Bounds on the spread of a 3a₁′ hole in alane

Alane, AlH₃, is trigonal planar, in the yz plane with one bond along z. It has Al–H = 1.59 Å. Ĥ is the Coulomb Hamiltonian of 6 electrons (10 more are frozen) in 7 orbitals: 3a₁′² 2e′⁴ of Hartree–Fock (RHF) in cc-pVDZ, and the 4 virtual combinations closest to the STO-3G space. Its rounded integrals define a finite-basis problem, not the continuum one. Energies are in eV, with totals counted from E(RHF) = −243.632 Eh. The Fock levels are 3a₁′ −15.49 (52% on H), 2e′ −11.69 (70% on H), 2a₂″ 5.06 (100% on Al), 4a₁′ 9.60 (52% on Al) and 3e′ 14.27 (70% on Al). Percentages are uncertified weights of orbitals on sets of like atoms and, below, of vectors in excitations i → a of the RHF determinant (only the largest are listed).

ψ is the lowest of 152 ¹A₁ states (in C₂v). An electron is suddenly removed from 3a₁′. Bound the probability F(t) that the ion is left less than t above ψ, from k Lanczos steps on the normalized hole state. Their diagonal and off-diagonal elements a_k and b_k are fixed by its first 2k energy moments (ψ comes from an untimed, verified diagonalization). Bounds are rounded outwards. Widths are taken from the printed bounds; other table entries, intermediate steps and diagnostics use unrounded values.

The 3a₁′ spin orbital has occupation 0.9908, and its hole spreads over 144 ²A₁ states with mean a₁ = 15.734, against Koopmans' 15.49. The variance, b₁² = 2.862², is 52% 2e′² → 4a₁′, 38% 2e′² → 3e′ and 5.8% 3a₁′ 2e′ → 3e′. By Cantelli, F(12) ≤ 2.862²/(2.862² + 3.734²) ≈ 0.371 and F(24) ≥ 8.266²/(2.862² + 8.266²) ≈ 0.892.

With a₂ = 26.562 and b₂ = 5.443, the orthonormal polynomials at t = 18 are p₁ = 2.266/2.862 = 0.7918 and p₂ = (−8.562×0.7918 − 2.862)/5.443 = −1.7713. So a line at 18 can hold at most 1/(1 + 0.7918² + 1.7713²) ≈ 0.210. It does so when the Lanczos matrix is extended to 3×3 with the diagonal element 18 − 5.443×0.7918/(−1.7713) ≈ 20.4, which gives the rounded weights 0.7611 at 14.6, 0.2099 at 18 and 0.0291 at 30.2. By the Chebyshev–Markov–Stieltjes inequalities, its weight below t, without and with that line, encloses the true one: F(18) is in [0.761, 0.971]. No gap is needed.

The chain goes on with (a, b) = (39.3, 7.7), (41.6, 12.1), …, and 32 steps take 4 ms. The table bounds F(t), and its last row the most that any cell of a fine partition of the energy axis can hold:
t | k = 1 | k = 2 | k = 4 | k = 8 | k = 16 | k = 32
12 | [0, 0.371] | [0, 0.088] | [0, 0.002] | [0, 0.001] | [0, 0.001] | [0, 0.001]
14 | [0, 0.732] | [0, 0.471] | [0, 0.031] | [0, 0.001] | [0, 0.001] | [0, 0.001]
15 | [0, 0.939] | [0, 0.939] | [0.062, 0.927] | [0.919, 0.924] | [0.923, 0.924] | [0.923, 0.924]
16 | [0.008, 1] | [0.301, 0.965] | [0.879, 0.928] | [0.923, 0.924] | [0.923, 0.924] | [0.923, 0.924]
17 | [0.163, 1] | [0.622, 0.969] | [0.908, 0.928] | [0.923, 0.924] | [0.923, 0.924] | [0.923, 0.924]
18 | [0.385, 1] | [0.761, 0.971] | [0.915, 0.929] | [0.923, 0.924] | [0.923, 0.924] | [0.923, 0.924]
20 | [0.689, 1] | [0.861, 0.978] | [0.920, 0.933] | [0.923, 0.924] | [0.923, 0.924] | [0.923, 0.924]
24 | [0.892, 1] | [0.916, 0.995] | [0.922, 0.981] | [0.923, 0.930] | [0.923, 0.924] | [0.923, 0.924]
any one line | ≤ 1 | ≤ 0.96 | ≤ 0.93 | ≤ 0.93 | ≤ 0.93 | ≤ 0.93

Diagonalization (uncertified) finds the main lines 0.92 at 14.94 (90% 3a₁′ hole), 0.067 at 24.41 (44% 2e′² → 4a₁′) and 0.0086 at 30.03 (32% 3a₁′² → 4a₁′). By k = 32, at least 7% of the 3a₁′ hole is provably outside its strongest line.

For each hole, the same bounds on F at a window's two ends bound the weight in it:
hole | occupation | a₁ | b₁ | k | heaviest Ritz line | window | weight in it
3a₁′ | 0.991 | 15.73 | 2.86 | 32 | 0.923 at 14.94 | 13 to 17 | [0.923, 0.924]
2e′ | 0.989 | 11.97 | 3.57 | 32 | 0.952 at 11.19 | 9 to 13 | [0.952, 0.953]